Two unequal rooms joined by two doors

The hard box 0 < x < 14, 0 < y < 7 has a thin hard wall at x = 10, open for 0 < y < 2 and 5 < y < 7. Bound the lowest levels of the continuum −∇².

Bounds, including those on the lowest level's shift, are rounded outwards (lower ones down, upper ones up). Gaps, percentages and the shift come from the printed numbers.

Without the wall, the first levels are 5π²/196 = 0.2518 and 2π²/49 = 0.4028. With the doors shut, the first is 149π²/4900 = 0.300117. At energy E, the mode sin qy with q = mπ/7 has κ = √(q² − E), and with unit value at the wall and zero at both ends, its slope drops there by D = κ(coth 10κ + coth 4κ).

Weinstein's method lowers the levels by relaxing ψ = 0 on the wall to the single condition ∫gψ dy = 0. Take g = 2 on (2, 2.25), 1 on (2.25, 4.75) and 2 on (4.75, 5), so that G = ∫g sin qy dy = [2 cos(2q) − cos(9q/4) + cos(19q/4) − 2 cos(5q)]/q. At E = 0.298:

m | κ | D | G | G²/D ≤
1 | 0.3107724i | −9.067 | 3.186 | −1.119
3 | 1.231 | 2.462 | −1.201 | 0.586
5 | 2.1766 | 4.353 | −0.691 | 0.110
7 | 3.094 | 6.188 | 0.823 | 0.110
9 | 4.002 | 8.004 | 0.247 | 0.008
11 | 4.9065 | 9.813 | −0.775 | 0.062
13 | 5.809 | 11.62 | 0.137 | 0.002
15 | 6.710 | 13.42 | 0.622 | 0.029
17 | 7.610 | 15.22 | −0.443 | 0.013
19 | 8.510 | 17.02 | −0.326 | 0.007

The modes that the table skips have G = 0. The later terms add at most 0.054, for a total of at most −0.138. A negative total means that the constraint removes the one level below E, so λ₁ ≥ 0.298. From above, let ψ solve −∇²ψ = Eψ in each room. Across the doors it is piecewise linear, with 0 at the ends and 5 at 1, 6 at 1.5, 6 at 5.5 and 5 at 6. Its transform is F = [3 sin(q) + 14 sin(3q/2) − 12 sin(2q) − 12 sin(5q) + 14 sin(11q/2) + 3 sin(6q)]/q². At E = 0.299:

m | κ | D | F | F²D ≤
1 | 0.312377i | −17.42 | 6.440 | −722.4
3 | 1.2304 | 2.461 | 11.399 | 319.8
5 | 2.1764 | 4.353 | 4.341 | 82.1
7 | 3.0936 | 6.187 | −2.837 | 49.8
9 | 4.002 | 8.004 | −2.104 | 35.5
11 | 4.9064 | 9.813 | 1.222 | 14.7
13 | 5.809 | 11.62 | 0.988 | 11.4
15 | 6.710 | 13.42 | −0.742 | 7.4
17 | 7.610 | 15.22 | −0.512 | 4.0
19 | 8.510 | 17.02 | 0.472 | 3.8

The modes that the table skips have F = 0. The later terms add at most 7.9, for a total of at most −186. This has the sign of ∫|∇ψ|² − Eψ², so λ₁ ≤ 0.299. With several functions of each kind the sums become matrices, whose negative eigenvalues count the levels. The first row below starts afresh, with a constant g on each piece of wall and a single hat function in each door, and later rows subdivide these, most finely near the wall's tips.

functions g, ψ | λ₁ | λ₂ | λ₃ | λ₄ | λ₁'s gap/shift | time
1, 2 | 0.29803 to 0.29899 | 0.5860 to 0.5911 | 0.781 to 0.799 | 0.856 to 0.900 | 55% | 70 ms
6, 6 | 0.29826 to 0.29848 | 0.5874 to 0.5886 | 0.7864 to 0.7901 | 0.8971 to 0.8982 | 13% | 0.1 s
12, 12 | 0.298334 to 0.298389 | 0.5878 to 0.5882 | 0.7875 to 0.7885 | 0.8975 to 0.8978 | 3.1% | 0.2 s
24, 26 | 0.2983571 to 0.2983622 | 0.5879 to 0.5880 | 0.7879 to 0.7881 | 0.8976 to 0.8977 | 0.29% | 0.3 s

The shift of λ₁ from the shut room is 0.001754 to 0.001760, and the table divides by the first. That is 3.6% of what removing the wall would give, with 57% of it open.